Building a superpotential for the Haken exciton potential, one function at a time

In the continuum in three dimensions, H = −½∇² + V(r) in atomic units, with V(r) = −(1 + 0.5(e^(−0.5r) + e^(−r)))/r. Bound the lowest level E with ℓ = 0 and with ℓ = 1 by factorizing H. Errors are relative to the binding energy.

Bounds are rounded outwards (lower ones down, upper ones up). Errors come from the printed numbers, unless stated otherwise; those marked "under" are worst cases, rounded up.

For ℓ = 0 and any φ(r), let A = d/dr − 1/r + φ. On reduced radial functions H = ½A†A + L, where L = V + ½(φ′ + 2φ/r − φ²), so E ≥ inf L (Barta), as A†A ≥ 0. If the solution of Au = 0 has a finite norm and energy, it gives the upper bound ⟨L⟩. Maximizing inf L is a convex problem. Of 27 candidate terms, each step adds the one that does best and can be rounded and proved in interval arithmetic, with near ties going to the shorter formula. A few of the others, picked by rank, are compared with it, using unrounded and uncertified optima. The tables give each step's bounds, L at a few radii, and the time to round and prove the lower bound. Errors are measured from the middle of the node count's interval.

1. Alone, 1/(2 + r) leaves an error of 25%. Using e^(−0.5r) instead would make it 1.3 times as large, and using a constant instead would make it 1.6 times as large. With φ = 5/(2 + r), L = −1/r + 5/(r(2 + r)) − 0.5e^(−0.5r)/r − 15/(2 + r)² − 0.5e^(−r)/r ≥ −1.79, tightest at r ≈ 0.49. Here u = r (2 + r)⁻⁵.
2. Adding a constant removes 98% of the error. That gain would be 96% as large with r/(4 + r²), 93% with r e^(−0.25r²) and under 1% with 1/r. With φ = 0.67/(2 + r) + 1.681, L = 0.681/r − 1.4128805 + 0.67/(r(2 + r)) − 1.12627/(2 + r) − 0.5e^(−0.5r)/r − 0.55945/(2 + r)² − 0.5e^(−r)/r ≥ −1.4405, tightest at r ≈ 0.45. Here u = r (2 + r)^(−0.67) exp(−1.681r).
3. Adding r e^(−r) removes 97% of the error. That gain would be 99% as large with e^(−2r), 88% with r/√(1 + r²) and under 1% with 1/r. With φ = 0.648/(2 + r) + 1.677 + 0.03471r e^(−r), L = 0.677/r − 1.4061645 + 0.648/(r(2 + r)) − 1.086696/(2 + r) − 0.5e^(−0.5r)/r − 0.533952/(2 + r)² − 0.5e^(−r)/r + 0.052065e^(−r) − 0.07556367r e^(−r) − 0.02249208r e^(−r)/(2 + r) − 0.00060239205r²e^(−2r) ≥ −1.43343, tightest at r ≈ 0.32 and 1.1.
4. Adding e^(−2r) removes 89% of the error. That gain would be 95% as large with r/(0.25 + r²). With φ = 0.689/(2 + r) + 1.67394 + 0.01266r e^(−r) − 0.01834e^(−2r), φ′ = −0.689/(2 + r)² + 0.01266(1 − r)e^(−r) + 0.03668e^(−2r) and L ≥ −1.433227, tightest at r ≈ 0.84 and 3.5.

A validated node count gives −1.43320314 < E < −1.43320312.
step | lower | error | upper | error | L(0.09) | L(0.34) | L(0.7) | L(1.2) | L(2) | time
1 | −1.79 | 25% | −1.374 | 4.1% | 1.65 | −1.68 | −1.70 | −1.35 | −0.94 | 10 ms
2 | −1.4405 | 0.51% | −1.4331966 | 0.00046% | −1.3397 | −1.4387 | −1.4375 | −1.4317 | −1.4310 | 30 ms
3 | −1.43343 | 0.016% | −1.433203087 | under 4×10⁻⁶% | −1.42917 | −1.43342 | −1.43332 | −1.43340 | −1.43249 | 70 ms
4 | −1.433227 | 0.0017% | −1.433203129 | under 8×10⁻⁷% | −1.432960 | −1.433212 | −1.433223 | −1.433202 | −1.433135 | 0.1 s

Refitting without one term multiplies the final unrounded error by 160 (1/(2 + r)), 5300 (a constant), 12 (r e^(−r)) and 9.1 (e^(−2r)). At step 4 the dual optimum (uncertified), the lowest-energy distribution that these terms can't rule out, puts probabilities 0.242, 0.721 and 0.037 at r ≈ 0.225, 0.858 and 3.54. Its ⟨r⟩ ≈ 0.804 and ⟨V⟩ ≈ −3.29 compare with the true 0.787 and −3.29.

For ℓ = 1, L = V + ½(φ′ + 4φ/r − φ²).

1. Alone, 1/(10 + r) leaves an error of 8.5%. Using e^(−0.1r) instead would make it 1.2 times as large, and using 1/√r instead would make it 4.4 times as large. With φ = 10/(10 + r), L = −1/r + 20/(r(10 + r)) − 0.5e^(−0.5r)/r − 55/(10 + r)² − 0.5e^(−r)/r ≥ −0.194, tightest at r ≈ 3.6. Here u = r² (10 + r)⁻¹⁰.
2. Adding r e^(−0.5r) removes 66% of the error. That gain would be 92% as large with r/(4 + r²). With φ = 11.6/(10 + r) − 0.21r e^(−0.5r), L = −1/r + 23.2/(r(10 + r)) − 0.5e^(−0.5r)/r − 0.525e^(−0.5r) + 0.0525r e^(−0.5r) − 73.08/(10 + r)² + 2.436r e^(−0.5r)/(10 + r) − 0.5e^(−r)/r − 0.02205r²e^(−r) ≥ −0.184, tightest at r ≈ 2.2. Here u = r² (10 + r)^(−11.6) exp(−0.84e^(−0.5r) − 0.42r e^(−0.5r)).
3. Adding e^(−0.1r) removes 83% of the error. That gain would be 92% as large with r/√(1 + r²). With φ = 17/(10 + r) − 0.09r e^(−0.5r) − 0.6865e^(−0.1r), φ′ = −17/(10 + r)² + 0.045(r − 2)e^(−0.5r) + 0.06865e^(−0.1r) and L ≥ −0.17966, tightest at r ≈ 1.3 and 4.5.

A validated node count gives −0.1787603 < E < −0.1787602.
step | lower | error | upper | error | L(0.7) | L(1.8) | L(3.2) | L(5.2) | L(9) | time
1 | −0.194 | 8.5% | −0.17783 | 0.52% | −0.097 | −0.168 | −0.193 | −0.185 | −0.147 | 9 ms
2 | −0.184 | 2.9% | −0.17846 | 0.17% | −0.0646 | −0.1827 | −0.1826 | −0.1829 | −0.1665 | 20 ms
3 | −0.17966 | 0.50% | −0.178727 | 0.019% | −0.17464 | −0.17929 | −0.17915 | −0.17936 | −0.16877 | 40 ms

At step 2 the dual optimum (uncertified), the lowest-energy distribution that these terms can't rule out, puts probabilities 0.9600 and 0.0400 at r ≈ 2.385 and 4.687. Its ⟨r⟩ ≈ 2.48 and ⟨V⟩ ≈ −0.491 compare with the true 3.50 and −0.453.

These factorizations alone put the excitation energy between 1.25354 and 1.25450.